An off-centre donor in a parabolic dot

The confinement has ω_x = 0.25, ω_y = 0.25 and ω_z = 0.25. In effective atomic units and without spin, H = ½p² + 0.03125x² + 0.03125y² + 0.03125(z − 2)² − 1/r. Enclose E, the lowest level with L_z = m = 0, in the 3D continuum.

Bounds, including intermediate ones, are rounded outwards (lower ones down, upper ones up). Gaps and percentages come from the printed numbers.

Expanded, H = H₀ − 1/r with H₀ = ½p² + 0.03125ρ² + 0.03125z² − 0.125z + 0.125, where ρ² = x² + y². Its transverse frequency is 0.25. Its spectrum in the sector starts at E₀ = 0.25 + 0.5·0.25 = 0.375.

Dropping the harmonic terms leaves the Coulomb level n = 1, so E ≥ −1/2. Giving 0.45p² to the attraction puts its level n = 1 at −0.5/0.9. Then H₀ − 0.45p² starts at 0.375·√0.1 ≥ 0.1185. Together, E ≥ −0.4371. From above, the trial function e^(−λr) with nℓ = 1s has ⟨H⟩ = 0.5λ² − λ + 0.125 + 0.09375/λ², and λ = 1.1 gives E ≤ −0.2925.

To prove E ≥ ε, show that H − ε has no negative eigenvalue. For a share t of the kinetic energy, write H − ε = [t(p² + λ²)/2 − 1/r] + W. The bracket is diagonal in the Sturmians, which are Coulomb functions with the common exponent λ and ⟨1/r⟩ = 1. Its entries are tλn − 1, with n = radial nodes + ℓ + 1, so only the first few are negative. If W ≥ 0, then W ≥ WP(PWP)⁻¹PW for any projector P (Aronszajn), and with P on a few Sturmians that leaves a finite matrix. For one function φ, with w = ⟨s, Wφ⟩ on each Sturmian s, the determinant changes sign, so that one negative eigenvalue is lifted, if ⟨φ, Wφ⟩ + Σw²/(tλn − 1) < 0. Sturmians left out of a table have w = 0.

Take t = 0.72, λ = 1.2 and ε = −0.3221. Then H₀ − 0.36p² starts at 0.375·√0.28 ≥ 0.19843. That is at least ε + tλ²/2 = 0.1963, so W ≥ 0. For the single Sturmian φ with nℓ = 1s,
  Wφ = [0.336/r − 0.2729 + 0.03125ρ² + 0.03125z² − 0.125z]φ.
The table has each operator's element between s and φ at λ = 1. By scaling, w is their sum with the weights −0.2729/1.2 ≈ −0.227417, 0.03125/1.2³ ≈ 0.0180845, 0.03125/1.2³ ≈ 0.0180845 and −0.125/1.2² ≈ −0.0868056, plus 0.336 for s = φ.
s (nℓ) | overlap | ρ² | z² | z | w | tλn − 1 | w²/(tλn − 1)
1s | 1 | 2 | 1 | 0 | 0.16284 | −0.136 | −0.19498
2s | −√2/2 | −3√2 | −3√2/2 | 0 | 0.045719 | 0.728 | 0.0028712
2p | 0 | 0 | 0 | √2 | −0.12276 | 0.728 | 0.020701
3s | 0 | 2√3 | √3 | 0 | 0.093970 | 1.592 | 0.0055467
3p | 0 | 0 | 0 | −√2/2 | 0.061381 | 1.592 | 0.0023666
3d | 0 | −√6 | √6 | 0 | 0 | 1.592 | 0
4s | 0 | −1 | −1/2 | 0 | −0.027127 | 2.456 | 3.00e-4
4d | 0 | 1 | −1 | 0 | 0 | 2.456 | 0
The last column and ⟨φ, Wφ⟩ = 0.16284 add up to −3.5e-4 < 0. That lifts the bracket's only negative entry, so E ≥ −0.3221.

A mixture φ = Σ c·s does better, at t = 0.8, λ = 1.1 and ε = −0.318. Then H₀ − 0.4p² starts at 0.375·√0.2 ≥ 0.16770. That covers ε + tλ²/2 = 0.166. With ⟨X⟩ for ⟨s, Xφ⟩ at λ = 1.1,
  w = ⟨s, Wφ⟩ = 0.22·n·c − 0.162⟨1⟩ + 0.03125⟨ρ²⟩ + 0.03125⟨z²⟩ − 0.125⟨z⟩.
s (nℓ) | c | ⟨1⟩ | ⟨ρ²⟩ | ⟨z²⟩ | ⟨z⟩ | w | tλn − 1 | w²/(tλn − 1)
1s | 15 | 12.994 | 19.352 | 9.6759 | 1.1688 | 1.9560 | −0.12 | −31.883
2s | 1 | −7.82418 | −37.2950 | −18.6475 | −2.47934 | 0.26923 | 0.76 | 0.0954
2p | 1 | 1.8182 | 4.5079 | 6.7618 | 15.052 | −1.3839 | 0.76 | 2.5200
3s | 0 | −1.1134 | 24.317 | 12.158 | 2.0244 | 1.0672 | 1.64 | 0.69446
3p | 0 | −0.90909 | −6.7618 | −10.143 | −5.4600 | 0.30150 | 1.64 | 0.0554
3d | 0 | 0 | −21.098 | 21.098 | 2.8629 | −0.35786 | 1.64 | 0.0781
4s | 0 | 0 | −1.707046 | −0.8535229 | −0.5843858 | −0.0069696 | 2.52 | 1.93e-5
4p | 0 | 0 | 4.2766 | 6.4148 | −1.3067 | 0.49744 | 2.52 | 0.0982
4d | 0 | 0 | 4.8946 | −4.8946 | −1.1688 | 0.14610 | 2.52 | 0.00847
5s | 0 | 0 | −2.3759 | −1.1879 | 0 | −0.11137 | 3.4 | 0.00365
5p | 0 | 0 | −1.0080 | −1.5120 | 0 | −0.078750 | 3.4 | 0.00182
Here Σ cw = 28.23 and the last column sums to −28.33. Their total is negative, so E ≥ −0.318.

Now P takes all Sturmians with n ≤ N. The upper bound is Rayleigh–Ritz's in the same shells, with its own λ, and both are checked in interval arithmetic.
N | functions | λ | t | lower | upper | gap/binding | seconds, given λ
1 | 1 | 1.2 | 0.72 | −0.3219 | −0.292 | 0.043 | 0.01
2 | 3 | 1 | 0.88 | −0.3169 | −0.3125 | 0.0064 | 0.01
3 | 6 | 1.3 | 0.64 | −0.31600 | −0.31511 | 0.0013 | 0.01
5 | 15 | 1.5 | 0.513 | −0.315724 | −0.315698 | 3.8e-5 | 0.01
7 | 28 | 1.5 | 0.5132 | −0.31571307 | −0.31571227 | 1.2e-6 | 0.02
10 | 55 | 2 | 0.31 | −0.3157127328 | −0.3157127254 | 1.1e-8 | 0.02
The binding energy obeys 0.6907127254 ≤ E₀ − E ≤ 0.6907127328, and relative gaps use its lower end. The earlier lower bounds fall short of the best upper one by 27% (free atom), 18% (shared kinetic energy), 0.92% (one-function projection) and 0.33% (mixture). For a host like InP (mass 0.08, permittivity 12.5) the energy unit is 13.9 meV, so this level lies about 9.60 meV below E₀.

Perturbation theory from −1/2 adds 7/32 at first order, and −0.03149 (ℓ = 0) and −9/256 (ℓ = 1) at second order. Its total, −0.3479, is below the best lower bound by 4.7% of the binding energy.

Keeping only the lowest angular momenta, at N = 5 and the same λ, with t searched afresh:
max ℓ | its weight in ψ at N = 10 (uncertified) | lower | upper
0 | 0.9700 | −0.3200 | −0.297
1 | 0.0291 | −0.315786 | −0.31497
2 | 8.0e-4 | −0.315725 | −0.315673
3 | 2.1e-5 | −0.315724 | −0.315697

The best Ritz function's moments (uncertified), with the first trial's in brackets, are ⟨1/r⟩ ≈ 1.07 (1.10), ⟨ρ²⟩ ≈ 1.51 (1.65), ⟨z²⟩ ≈ 0.920 (0.826) and ⟨z⟩ ≈ 0.305 (0).

Other levels, bounded the same way:
sector | level | lower | upper | level − E ≥ | ≤
m = 1 | 1 | 0.26490 | 0.26491 | 0.58061 | 0.58063
m = 2 | 1 | 0.59296 | 0.59297 | 0.90867 | 0.90869

The sector's lowest level of H + gz is concave in g, and its slope is the mean ⟨z⟩. So the chords between lower bounds at ±g and E ≤ −0.3157127254 enclose that mean.
g | lower at g | lower at −g | mean ≥ | ≤
0.04 | −0.3057888117 | −0.3305615014 | 0.24 | 0.38
0.004 | −0.3145177403 | −0.3169562895 | 0.298 | 0.311
0.0004 | −0.3155910669 | −0.3158348842 | 0.3041 | 0.3054